Lower bounds from spin-reflection positivity for a C₁₁H₁₁ radical with one square in the Pariser–Parr–Pople model

The molecule is C₁₁H₁₁, with the SMILES [CH2]C(=C)C(=C)C=CC1=CC=C1. Its 11 carbons, numbered in that order, have one π orbital each, and the 11 bonds are 1–2–3, 4–5, 6–7–8–9–10–11, 2–4, 4–6 and 8–11. The Hamiltonian is H = −t Σ hᵢⱼ + U Σ nᵢ↑nᵢ↓ + Σ Vᵢⱼ(nᵢ − 1)(nⱼ − 1), where hᵢⱼ = Σσ (c†ᵢσ cⱼσ + h.c.) hops along a bond. Here t = 2.4 eV and U = 11.13 eV. The geometry is idealized as flat, with bonds of 1.4 Å, regular rings, radial bonds from the rings and 120° angles in the chains; 1–2–4–5, 2–4–6–7, 4–6–7–8 and 6–7–8–11 are trans. The last sum has each pair of atoms once. At r Å apart, Vᵢⱼ is the Mataga–Nishimoto form U/(1 + Ur/14.4) rounded to 0.01 eV, which at the shortest distances gives 5.35 eV at 1.40 Å, 4.40 eV at 1.98 Å and 3.87 eV at 2.425 Å.

E(M) is the lowest energy of this finite lattice model with 11 π electrons and Sᶻ = M, that is, with total spin at least M. We certify these energies and the spin gap.

Bounds are rounded outwards (lower ones down, upper ones up), unless marked ≈. Differences and percentages come from the printed numbers.

Atoms 1, 3, 4, 7, 9 and 11 form one sublattice, against five in the other, and we start from half the difference, M = 1/2. Exchange particles and holes for the down spins, with a sign on one sublattice. A state becomes a 462×462 matrix W, indexed by the occupations a of six up electrons and b of six down holes. H acts as L(W) = TW + WT + D∘W, where T is the spinless hopping, ∘ multiplies entries, and D(a, b) = ½Σᵢⱼ Vᵢⱼ(aᵢ − bᵢ)(aⱼ − bⱼ) with Vᵢᵢ = 11.13 eV. Moving one electron from atom 1 to 2 costs D = 11.13 − 5.35 = 5.78 eV. The matrix V has no eigenvalue below 4.58 eV, so the cross term −a·Vb is minus a Gram matrix.

Replacing a Hermitian W by |W| can't raise that term and changes no other, so some lowest state has W₀ ⪰ 0 (Lieb). If W ≻ 0 and L(W) ⪰ eW, then E(1/2) tr(W₀W) = tr(W₀L(W)) ≥ e tr(W₀W). This matrix form of Barta's bound needs only 462×462 factorizations for 213,444 amplitudes. The Hückel levels are ±5.332, ±4.800, ±2.976, ±1.743 and 0 (three times) eV. W = 1 has L(W) = 2T, so the lowest six give e ≈ 2×(−14.851) = −29.702 eV. The best determinant found gives −16.67112 eV and a converged Lanczos vector −18.30286 eV. Errors below are measured from the latter, as shares of the correlation energy between the two, 1.63174 eV.

The matrix exp(−βT) is a projected spin-density-wave state, and multiplying its entries by exp(−gD), a Jastrow factor, keeps it positive (β and g are in 1/eV). With tr W² = 1 and δ = 10⁻⁷ added to the diagonal, the largest e and the Rayleigh quotient bracket E(1/2) (a dash is below −100):

β | g = 0 | g = 0.02 | g = 0.05 | g = 0.07 | g = 0.1
0.15 | [−21.7, −14.0] | [−22.2, −13.2] | [−23.0, −11.9] | [−23.5, −11.0] | [−24.3, −9.6]
0.3 | [−69, −16.9] | [−27.5, −17.0] | [−20.1, −16.5] | [−20.6, −15.9] | [−21.6, −14.7]
0.4 | [–, −16.9] | [−57, −17.39] | [−20.1, −17.49] | [−19.7, −17.2] | [−20.6, −16.3]
0.7 | [–, −15.8] | [–, −16.8] | [−35, −17.78] | [−24.2, −17.98] | [−20.5, −17.73]
1.5 | [–, −14.7] | [–, −16.0] | [−60, −17.2] | [−44, −17.70] | [−34, −17.80]
3 | [–, −14.5] | [–, −15.7] | [−80, −17.0] | [−62, −17.56] | [−47, −17.71]

The best lower bound here, at β = 0.4 and g = 0.07, errs by 86%, and the best upper bound, at β = 0.7 and g = 0.07, by 20%. Lanczos vectors grown from W = 1 needn't be positive, so δ is tuned for their lower bounds.

steps | least eigenvalue of W | δ | E(1/2) ≥ | error | E(1/2) ≤ | error
4 | −0.02 | 0.03 | −21.44 | 192% | −15.842 | 151%
8 | −0.008 | 0.03 | −20.56 | 138% | −17.982 | 20%
12 | −0.003 | 0.03 | −23.33 | 308% | −18.209 | 5.8%
16 | −0.001 | 0.01 | −21.81 | 215% | −18.246 | 3.5%
24 | −6×10⁻⁴ | 0.01 | −21.17 | 176% | −18.2975 | 0.33%
32 | −10⁻⁴ | 0.001 | −19.34 | 64% | −18.30260 | 0.016%
48 | −3×10⁻⁵ | 3×10⁻⁴ | −18.76 | 28% | −18.30285 | 0.00061%

After 130 Lanczos steps, W's eigenvalues begin 0.651, 0.560, 0.187, 0.183 and 0.147, and one of the 462 is below 10⁻⁷. With δ = 10⁻⁹ it proves −18.30287 ≤ E(1/2) ≤ −18.30286 eV, in 4.2 s. Other sectors go the same way.

M | size of W | free electrons | E(M) ≥ | E(M) ≤ | E(M) − E(M − 1)
1/2 | 462 | −29.702 | −18.3029 | −18.3028 | –
3/2 | 330 | −29.702 | −17.9104 | −17.9103 | [0.3924, 0.3926]
5/2 | 165 | −26.216 | −15.8278 | −15.8277 | [2.0825, 2.0827]
7/2 | 55 | −20.264 | −12.3117 | −12.3116 | [3.5160, 3.5162]
9/2 | 11 | −10.664 | −6.3835 | −6.3834 | [5.9281, 5.9283]
11/2 | 1 | 0.000 | 0.0000 | 0.0000 | [6.3834, 6.3835]

So the ground state is a doublet, and the lowest state of higher spin is 0.3924 to 0.3926 eV above it, against 0.000 eV for free electrons.